A particle in a polyiamond of 20 triangles

·· ·· ·· ▲A ·· ·· ··
·· ▼B ▲C ▼D ▲E ▼F ▲G
▼H ▲I ▼J ▲K ▼L ▲M ▼N
▲O ▼P ▲Q ▼R ▲S ▼T ··

These equilateral triangles of side 1 are joined along their common edges. Bound the lowest eigenvalue λ₁ of the continuum −∇² with hard walls. Then enclose the next levels.

Bounds are rounded outwards (lower ones down, upper ones up), and the tabulated levels μ are rounded down. Gaps and ratios come from the printed bounds.

The area is 5√3, so Faber–Krahn gives λ₁ ≥ 2.097. Along the three lattice directions, chord lengths ℓ are at most (4, 4, 3) in J; (4, 3, 3) in C, D, K, L and M; (3, 3, 3) in E, R, S and T. Each chord costs at least π²/ℓ², |∇ψ|² is 2/3 of the three squared derivatives' sum, and no triangle, listed or not, has a smaller Σ1/ℓ² than the first, so λ₁ ≥ (2π²/3)(1/16 + 1/16 + 1/9) ≥ 1.553.

Crouzeix–Raviart functions are linear on each triangle and match only at edge midpoints. Their lowest level μ obeys μu = 16u − 4s, where s sums u over the other edges of an edge's two triangles. By Collatz–Wielandt, the largest s/u for any positive u on the 23 inner edges bounds μ from below:

edge | u | s | s/u ≤
AD | 40 | 67 + 69 = 136 | 3.400
BC | 43 | 67 + 81 = 148 | 3.442
CD | 67 | 40 + 43 + 81 + 69 = 233 | 3.478
CJ | 81 | 43 + 67 + 76 + 96 = 282 | 3.482
DE | 69 | 40 + 67 + 50 + 83 = 240 | 3.479
EF | 50 | 69 + 83 + 20 = 172 | 3.440
EL | 83 | 69 + 50 + 96 + 74 = 289 | 3.482
FG | 20 | 50 + 17 = 67 | 3.350
GN | 17 | 20 + 38 = 58 | 3.412
HI | 37 | 76 + 50 = 126 | 3.406
IJ | 76 | 81 + 37 + 50 + 96 = 264 | 3.474
IP | 50 | 37 + 76 + 25 + 35 = 173 | 3.460
JK | 96 | 81 + 76 + 96 + 81 = 334 | 3.480
KL | 96 | 83 + 96 + 81 + 74 = 334 | 3.480
KR | 81 | 96 + 96 + 46 + 44 = 282 | 3.482
LM | 74 | 83 + 96 + 38 + 40 = 257 | 3.473
MN | 38 | 17 + 74 + 40 = 131 | 3.448
MT | 40 | 74 + 38 + 25 = 137 | 3.425
OP | 25 | 50 + 35 = 85 | 3.400
PQ | 35 | 50 + 25 + 46 = 121 | 3.458
QR | 46 | 81 + 35 + 44 = 160 | 3.479
RS | 44 | 81 + 46 + 25 = 152 | 3.455
ST | 25 | 40 + 44 = 84 | 3.360

So μ ≥ 16 − 4×289/83 = 172/83, from EL. Liu's bound 1/λ₁ ≤ 1/μ + (0.1893h)² allows for what such functions miss on triangles of side h. With h = 1 it gives λ₁ ≥ 1.929. From above, take a continuous piecewise linear ψ with these values on the lattice with h = 1/2, where dots lie on the wall:

                 ·
               ·   ·
     ·   ·   ·   4   ·   ·   ·
       ·   4   9  11   9   5   ·
 ·   ·   ·  11  16  16  11   5   ·
   ·   3  10  17  19  15   8   ·
     ·   7  13  16  15   9   ·
   ·   3   6   9   9   7   ·
 ·   ·   ·   ·   ·   ·   ·

With Σψ² = 3203 and Σψψ′ = 8096 over neighbouring pairs, λ₁ ≤ 32(9609 − 8096)/(9609 + 8096) ≤ 2.735. On finer meshes, the same two methods give:

h | edges | μ | lower | upper | gap/upper | time
1/2 | 106 | 2.38389 | 2.334 | 2.726 | 14% | 7 ms
1/4 | 452 | 2.470 | 2.456 | 2.587 | 5.1% | 10 ms
1/8 | 1864 | 2.5009 | 2.497 | 2.543 | 1.8% | 30 ms
1/16 | 7568 | 2.512 | 2.511 | 2.529 | 0.71% | 0.4 s (also bounding λ₂ to λ₉)

The finest mesh also proves λ₂ ≥ ρ = 5.58. For a normalized trial state u of energy Λ < ρ and a field σ with div σ = −Λu, let η² = ∫|σ − ∇u|². Lehmann–Goerisch gives 1/λ₁ ≤ 1/Λ + ρη²/(Λ²(ρ − Λ)).

degree | triangles | η² | lower | upper Λ | gap/upper | time
2 | 80 | 0.028 | 2.489 | 2.5402 | 2.0% | 9 ms
4 | 80 | 0.0067 | 2.511 | 2.5241 | 0.52% | 10 ms
2 | 160, graded | 0.00455 | 2.5156 | 2.52393 | 0.33% | 10 ms
4 | 240, graded | 3.26×10⁻⁵ | 2.519783 | 2.519843 | 0.0024% | 30 ms

With λ₆ ≥ 13 and five trial states of degree 4, the matrix form of the same bound gives:

level | Liu, h = 1/16 | lower | upper | upper over λ₁'s
2 | 5.580 | 5.59872 | 5.59891 | 2.22
3 | 6.857 | 6.88307 | 6.88337 | 2.73
4 | 9.197 | 9.22253 | 9.22271 | 3.66
5 | 12.25 | 12.3172 | 12.3257 | 4.89